Sharing the kinetic energy among the terms of the potential r + r⁶

In the continuum in three dimensions, H = −∇² + V(r) (ħ = 1, mass ½), with V(r) = r + r⁶. Bound the lowest level E for ℓ = 0, ℓ = 2 and ℓ = 4 by splitting H into two one-term problems. Errors, in brackets, are relative to the kinetic energy.

Bounds are rounded outwards (lower ones down, upper ones up), and the scaled levels ε are rounded down. Errors come from the printed numbers.

Give each term a share x of T = −∇². The lowest level of a sum is at least the sum of the lowest levels, which by scaling are x^(1/3) ε for r and x^(3/4) ε for r⁶. Each ε is the level for coefficients of unit size. It depends on λ, where the centrifugal term is (λ² − ¼)/r². Validated node counts bound ε from below. The best shares make ⟨T⟩ equal in the pieces' own ground states. Next, λ²/r² can have its own shares y, so that a piece's kinetic part is proportional to x(−d²/dr² − 1/(4r²)) + yλ²/r², and its own λ is λ√(y/x). The best y make the pieces agree on ⟨1/r²⟩ too. Moments are uncertified, as is a piece's slack, which is its energy in the true state minus its lowest level. Errors are measured from the middle of the true level's interval.

For ℓ = 0, λ = 0.5, and the true level has 5.1216 < E < 5.1217, ⟨T⟩ ≈ 3.36 and ⟨1/r²⟩ ≈ 3.93. With ε = 2.3381 and 4.33859, equal shares give 1.856 + 2.580, or E ≥ 4.43 (21%), and ⟨T⟩ ≈ 1.24 and 3.87. Shares 0.112 and 0.888 give 1.1270 + 3.9688, or E ≥ 5.095 (0.79%), with ⟨T⟩ ≈ 3.35 and 3.35, and ⟨1/r²⟩ ≈ 4.84 and 3.81. With both kinds of share:
term | x | y | own λ | ε | level | ⟨1/r²⟩ | share of slack
r | 0.091 | 0.168 | 0.67937 | 2.53588 | 1.1406 | 3.93 | 92%
r⁶ | 0.909 | 0.832 | 0.47835 | 4.25876 | 3.9647 | 3.94 | 8%
This sums to E ≥ 5.105 (0.50%), so y removes 38% of the error. The radial function exp(−½(r/b)²) has ⟨H⟩ ≈ 1.5/b² + 1.12838b + 13.125b⁶. At b = 0.655 that is 3.496 + 0.739 + 1.036, so E ≤ 5.28 (4.7%). The radial function exp(−½(r/b)^2.6) has ⟨H⟩ ≈ 2.23058/b² + 0.953099b + 3.41934b⁶. At b = 0.814 that is 3.3664 + 0.7758 + 0.9947, so E ≤ 5.137 (0.46%).

For ℓ = 2, λ = 2.5, and the true level has 14.43779 < E < 14.43780, ⟨T⟩ ≈ 10.2 and ⟨1/r²⟩ ≈ 1.07. With ε = 4.24818 and 13.3541, equal shares give 3.37 + 7.94, or E ≥ 11.3 (31%), and ⟨T⟩ ≈ 2.25 and 11.9. Shares 0.0521 and 0.9479 give 1.5867 + 12.8288, or E ≥ 14.415 (0.22%), with ⟨T⟩ ≈ 10.2 and 10.2, and ⟨1/r²⟩ ≈ 1.20 and 1.06. With both kinds of share:
term | x | y | own λ | ε | level | ⟨1/r²⟩
r | 0.029 | 0.0652 | 3.7486 | 5.24058 | 1.61007 | 1.07
r⁶ | 0.971 | 0.9348 | 2.4530 | 13.1087 | 12.82254 | 1.07
This sums to E ≥ 14.4326 (0.051%), so y removes 77% of the error. The radial function r² exp(−½(r/b)^2.7) has ⟨H⟩ ≈ 6.40561/b² + 1.35986b + 12.8216b⁶. At b = 0.794 that is 10.1606 + 1.0797 + 3.2127, so E ≤ 14.453 (0.15%).

For ℓ = 4, λ = 4.5, and the true level has 26.29646 < E < 26.29647, ⟨T⟩ ≈ 18.9 and ⟨1/r²⟩ ≈ 0.721. With ε = 5.79442 and 25.0415, equal shares give 4.60 + 14.89, or E ≥ 19.4 (36%), and ⟨T⟩ ≈ 3.07 and 22.3. Shares 0.0326 and 0.9674 give 1.8510 + 24.4267, or E ≥ 26.277 (0.10%), with ⟨T⟩ ≈ 18.9 and 18.9, and ⟨1/r²⟩ ≈ 0.783 and 0.719. With both kinds of share:
term | x | y | own λ | ε | level | ⟨1/r²⟩
r | 0.016 | 0.038 | 6.9350 | 7.43476 | 1.87344 | 0.721
r⁶ | 0.984 | 0.962 | 4.4494 | 24.7176 | 24.42039 | 0.721
This sums to E ≥ 26.2938 (0.014%), so y removes 86% of the error. The radial function r⁴ exp(−½(r/b)^2.7) has ⟨H⟩ ≈ 11.0976/b² + 1.63458b + 30.4246b⁶. At b = 0.765 that is 18.9630 + 1.2505 + 6.0981, so E ≤ 26.312 (0.082%).